Intermediate Hamiltonians for a Coulomb potential with a Gaussian core

In the continuum in three dimensions, H = −½∇² + V(r) in atomic units, with V(r) = −1/r + 10e^(−r²). Bound the lowest level E with ℓ = 0 and with ℓ = 1, by splitting off a solvable Coulomb Hamiltonian H₀ and projecting the rest on N functions. Errors, in brackets, are relative to the binding energy.

Bounds are rounded outwards (lower ones down, upper ones up), and the Sturmians' κ and Z in the safe direction. Errors come from the printed numbers.

Write H = H₀ + W with W > 0. By Cauchy–Schwarz, W ≥ Σ|i⟩(B⁻¹)ᵢⱼ⟨j| for any N functions, where Bᵢⱼ = ⟨i|1/W|j⟩. Bazley takes H₀'s lowest eigenstates, so the levels are bounded below by those of an N×N matrix, but capped at the first level of H₀ that is left out. Ritz's upper bound uses ⟨i|W|j⟩ in place of B⁻¹. Integrals and eigenvalues are enclosed in interval arithmetic, and errors are measured from the middle of a validated node count's interval. The tables give that matrix's lowest eigenvalue, the cap, and the resulting bounds.

For ℓ = 0, −0.163241 < E < −0.163240, and the next level is between −0.06540 and −0.06539. The base potential −1.05/r leaves W = 0.05/r + 10e^(−r²). H₀'s levels begin −0.55125, −441/3200 and −49/800, and its first two reduced radial functions are r e^(−21r/20) and (1 − 21r/40)r e^(−21r/40). In the first, ⟨1/W⟩ ≈ 7.60879, whose inverse 0.131427 replaces ⟨W⟩ ≈ 2.98726. For N = 2, with normalized functions, B ≈ [[7.608791, −12.79422], [−12.79422, 112.9396]] and B⁻¹ ≈ [[0.162353, 0.0183920], [0.0183920, 0.0109378]].
N | matrix's lowest | cap | lower | Ritz | lower, next level
1 | −0.4198 | −441/3200 | −0.420 (157%) | 2.44 (1590%) | −0.1379 (111%)
2 | −0.3902 | −49/800 | −0.391 (140%) | −0.1565 (4.1%) | −0.1256 (92%)
3 | −0.3805 | −441/12800 | −0.381 (133%) | −0.1578 (3.3%) | −0.1241 (90%)
4 | −0.3763 | −0.02205 | −0.377 (131%) | −0.1582 (3.1%) | −0.1235 (89%)
6 | −0.3728 | −9/800 | −0.373 (128%) | −0.1586 (2.8%) | −0.1230 (88%)

The deeper base −3.7/r, tuned for N = 6, has the levels −6.845, −1.71125 and −1369/1800. In its lowest state, ⟨1/W⟩ ≈ 0.0676305, whose inverse 14.7862 replaces ⟨W⟩ ≈ 18.2518. For N = 2, with normalized functions, B ≈ [[0.0676305, −0.0282953], [−0.0282953, 0.458073]] and B⁻¹ ≈ [[15.1785, 0.937580], [0.937580, 2.24097]].
N | matrix's lowest | cap | lower | Ritz | lower, next level
1 | 7.941 | −1.71125 | −1.72 (954%) | 11.5 (7140%) | −1.72 (2530%)
2 | 0.4187 | −1369/1800 | −0.761 (366%) | 1.52 (1030%) | −0.761 (1060%)
3 | −0.1480 | −0.4278125 | −0.428 (162%) | −0.134 (18%) | −0.428 (554%)
4 | −0.1633143 | −0.2738 | −0.274 (68%) | −0.16296 (0.17%) | −0.274 (319%)
6 | −0.163377 | −1369/9800 | −0.16338 (0.085%) | −0.16310 (0.086%) | −0.1397 (114%)
The cap sets the lower bound on E at N = 1, 2, 3 and 4.

Bound Coulomb states are not complete, but the Sturmians Sₙ, which are r e^(−κr) times Laguerre polynomials orthonormal in the weight 1/r, are. With a base −Z/r, they make H₀ + ½κ² diagonal, with entries κ(n + 1) − Z for n = 0, 1, …. Projecting W on Sₙ/r then proves E ≥ −½κ² if that diagonal plus B⁻¹ is positive, and no omitted entry is negative. Any Z ≥ 1 keeps W positive, and Z is taken about as large as the omitted entries allow. The Ritz column uses its own κ, at which −½κ² is its result. For N = 1, κ = 0.596 and Z = 1.19 give the entries −0.594 and 0.002, and B⁻¹ ≈ 0.595362 lifts the first to 0.0014. For N = 2, κ = 0.5811 and Z = 1.74 give the entries −1.1589, −0.5778 and 0.0033. Then B ≈ [[0.647873, −0.396718], [−0.396718, 0.997548]], and the sum [[0.881496, 0.811451], [0.811451, 0.747367]] has determinant 0.00035.
N | κ | Z | lower | Sturmian Ritz | time
1 | 0.596 | 1.19 | −0.178 (9.0%) | −0.036 (78%) | 0.1 s
2 | 0.5811 | 1.74 | −0.1689 (3.5%) | −0.152 (6.9%) | 0.3 s
3 | 0.5755 | 2.3 | −0.1657 (1.5%) | −0.1556 (4.7%) | 0.4 s
4 | 0.5734 | 2.8 | −0.1644 (0.71%) | −0.1594 (2.4%) | 0.5 s
6 | 0.57196 | 4 | −0.16357 (0.20%) | −0.16256 (0.42%) | 0.9 s
From below, these Sturmians don't beat the best result with six bound states.

For ℓ = 1, −0.106940 < E < −0.106939, and the next level is between −0.04942 and −0.04941. With the base −1.05/r, H₀'s levels begin −441/3200, −49/800 and −441/12800, and its first two reduced radial functions are r²e^(−21r/40) and (1 − 7r/40)r²e^(−7r/20). In the first, ⟨1/W⟩ ≈ 90.1533, whose inverse 0.0110922 replaces ⟨W⟩ ≈ 0.0954494. For N = 2, with normalized functions, B ≈ [[90.1533, −36.4222], [−36.4222, 236.638]] and B⁻¹ ≈ [[0.0118277, 0.00182046], [0.00182046, 0.00450606]].
N | matrix's lowest | cap | lower | Ritz | lower, next level
1 | −0.1267 | −49/800 | −0.127 (19%) | −0.042 (61%) | −0.0613 (24%)
2 | −0.12603 | −441/12800 | −0.127 (19%) | −0.086 (20%) | −0.0567 (15%)
3 | −0.1258 | −0.02205 | −0.126 (18%) | −0.088 (18%) | −0.0565 (14%)
4 | −0.1257 | −49/3200 | −0.126 (18%) | −0.089 (17%) | −0.0563 (14%)
6 | −0.1256 | −441/51200 | −0.126 (18%) | −0.090 (16%) | −0.0563 (14%)

The deeper base −2.8/r, tuned for N = 6, has the levels −0.98, −98/225 and −0.245. In its lowest state, ⟨1/W⟩ ≈ 0.749347, whose inverse 1.33450 replaces ⟨W⟩ ≈ 2.80983. For N = 2, with normalized functions, B ≈ [[0.7493470, −0.4384354], [−0.4384354, 2.441326]] and B⁻¹ ≈ [[1.49118, 0.267800], [0.267800, 0.457707]].
N | matrix's lowest | cap | lower | Ritz | lower, next level
1 | 0.3545 | −98/225 | −0.436 (308%) | 1.83 (1810%) | −0.436 (782%)
2 | −0.0960 | −0.245 | −0.245 (129%) | −0.083 (22%) | −0.245 (396%)
3 | −0.107062 | −0.1568 | −0.157 (47%) | −0.10669 (0.23%) | −0.157 (218%)
4 | −0.107093 | −49/450 | −0.1089 (1.8%) | −0.10675 (0.18%) | −0.1089 (120%)
6 | −0.107093 | −49/800 | −0.10710 (0.15%) | −0.10676 (0.17%) | −0.0613 (24%)
The cap sets the lower bound on E at N = 1, 2, 3 and 4.

With Sturmians, the entries are κ(n + 2) − Z. For N = 1, κ = 0.4721 and Z = 1.41 give the entries −0.4658 and 0.0063, and B⁻¹ ≈ 0.465873 lifts the first to 0.000073. For N = 2, κ = 0.4655 and Z = 1.86 give the entries −0.929, −0.4635 and 0.002. Then B ≈ [[1.0620794, −0.12923385], [−0.12923385, 0.99173377]], and the sum [[0.0277192, 0.124671], [0.124671, 0.561081]] has determinant 9.9×10⁻⁶.
N | κ | Z | lower | Sturmian Ritz | time
1 | 0.4721 | 1.41 | −0.1115 (4.3%) | −0.086 (20%) | 90 ms
2 | 0.4655 | 1.86 | −0.1084 (1.4%) | −0.1017 (4.9%) | 0.2 s
3 | 0.4638 | 2.3 | −0.10756 (0.58%) | −0.1051 (1.7%) | 0.3 s
4 | 0.46321 | 2.7 | −0.10729 (0.33%) | −0.10626 (0.64%) | 0.5 s
6 | 0.46281 | 3.7 | −0.10710 (0.15%) | −0.10665 (0.27%) | 0.9 s
From below, these Sturmians don't beat the best result with six bound states.